Saturation field of competing exchange on the J₁–J₂ kagome lattice, J = (−1, 0.8)

Spins 1/2 sit on the infinite J₁–J₂ kagome lattice. Its 2D cell has three sites (A1 to A3), and A2(1,−1) is A2 shifted by (1,−1) cells. Each cell's twelve bonds form two symmetry classes:
class 1, J₁ = −1: A1–A2, A1–A2(1,−1), A1–A3, A1–A3(0,−1), A2–A3, A2–A3(−1,0) (first neighbours, making a connected net)
class 2, J₂ = 0.8: A1–A2(1,0), A1–A2(0,−1), A1–A3(−1,0), A1–A3(1,−1), A2–A3(0,−1), A2–A3(−1,1) (second neighbours, making separate nets)
H = Σ J Sᵢ·Sⱼ − h Σ Sᶻᵢ counts each bond once, with ħ = 1. Bound h*, the least h at which the fully polarized state is a ground state.

Bounds are rounded outwards (lower ones down, upper ones up). Gaps and percentages come from the printed bounds.

Let p₁, p₂ average the singlet projector Π = 1/4 − S·S by class, and n average ν = 1/2 − Sᶻ. A cell's energy exceeds the polarized state's by 6p₁ − 4.8 p₂ + 3hn. Since 0 ≤ Πᵢⱼ ≤ νᵢ + νⱼ, and the antiferromagnetic couplings sum to 3.2 at A1, h* ≤ 3.2.

Give a magnon, or one flipped spin, the amplitudes u = 0, 1, 1 on A1, A2, A3, changing sign with each step along the second axis. A bond's Π is then (Δu)²/2, and by class Σ(Δu)² is 4 × 1² = 4 and 4 × 1² + 2 × 2² = 12. So h* ≥ (−4 + 0.8 × 12)/(2 × 2) = 7/5 = 1.4.

Each of these optimized states lies below the polarized one for h under its entry, by interval arithmetic.
state | h* ≥
twelve unentangled spins, repeated by (2,0) (0,2), with n = 0.06 | 1.308
one 12-site cluster, repeated by (2,0) (0,2), with n = 0.08 | 1.311
one 12-site cluster joined by three 4-site gates, repeated by (2,0) (0,2), with n = 0.10 | 1.312
A search for compact bound states of two, three or four magnons found none that beats one magnon.

Spread the coefficients of 6p₁ − 4.8 p₂ + 3hn over a cluster to make an operator W, perhaps with added terms whose weights cancel over equivalent places. If W ≥ 0, then summing its symmetry copies shows that no state lies below the polarized one, so h* ≤ h. Here are six of 50 clusters tried with tuned weights, each the best trade-off of bound and simplicity in its size range, except IV, picked as a weaker contrast:
I, a triangle with two of its 13 neighbours: A1, A3, A2(1,0), A1(1,0), A2(1,−1)
II, a class-2 triangle with three of its 15 neighbours: A1, A2(1,0), A3(1,−1), A3, A1(1,0), A2(1,−1)
III, a class-1 bond with seven of its eleven neighbours: A1, A2, A3, A3(−1,0), A3(0,−1), A1(−1,0), A2(0,−1), A1(0,1), A2(1,0)
IV, a class-2 triangle with six of its 15 neighbours: A1, A2(1,0), A3(1,−1), A2, A1(0,1), A3(1,0), A3(0,−1), A1(1,−1), A2(2,−1)
V, a class-2 triangle with nine of its 15 neighbours: A1, A2(1,0), A3(1,−1), A3, A1(1,0), A2(1,−1), A2, A1(0,1), A3(1,0), A3(0,−1), A1(1,−1), A2(2,−1)
VI, a triangle with eleven of its 13 neighbours: A1, A3, A2(1,0), A3(1,−1), A1(1,0), A2(1,−1), A2, A1(0,1), A3(1,0), A3(0,−1), A2(0,1), A1(−1,1), A3(−1,0), A3(0,1)
The table has the best h at which a search by Newton's method certified each, to 0.001, with the number of free weights in brackets.
cluster | sites | equal weights | tuned weights | added pair terms | added three-site terms | gap relative to 1.400 | seconds
I | 5 | 2.307 | 1.559 (5) | 1.528 (11) | 1.443 (24) | 3.1% | 0.4
II | 6 | 1.437 | none free | none free | none free | 2.6% | 0.3
III | 9 | 2.202 | 1.430 (13) | 1.424 (37) | 1.405 (107) | 0.36% | 10
IV | 9 | 1.872 | 1.634 (3) | 1.606 (7) | 1.570 (16) | 12% | 2
V | 12 | 1.867 | 1.426 (3) | 1.425 (7) | not run | 1.8% | 8
VI | 14 | 2.040 | 1.412 (24) | not run | not run | 0.86% | 17

At h = 1.43, number the sites of V from 1 to 12 and share out these weights evenly:
Π, class 1, total 6: 5.38 over 1–4, 1–6, 2–4, 2–5, 3–5, 3–6; 0.62 over 1–7, 1–10, 2–8, 2–9, 3–11, 3–12, 4–7, 4–8, 5–9, 5–12, 6–10, 6–11
Π, class 2, total −4.8: −4.62 over 1–2, 1–3, 2–3, 4–5, 4–6, 5–6; −0.18 over 7–8, 7–10, 8–9, 9–12, 10–11, 11–12
ν, total 4.29: 4.22 over 1, 2, 3, 4, 5, 6; 0.07 over 7, 8, 9, 10, 11, 12
With 1 to 6 flipped spins, W's lowest levels are 0.0033, 0.0039, 0.0036, 0.0057, 0.020, 0.066, and no other sector of flipped spins goes below the least of them. Interval Cholesky factorization proves W ≥ 0.0033 outside the polarized state, where it vanishes, so h* ≤ 1.43. The table's 1.426 comes from a separate certificate at that h, with the weights tuned to seven decimals.

The best upper bound is the table's entry for III with added three-site terms, whose certificate isn't printed. So 1.400 ≤ h* ≤ 1.405. Cluster III closes 99.7% of the distance from 3.2 to 1.400. No state tried beats the single magnon's 1.400, but the bounds leave room for one.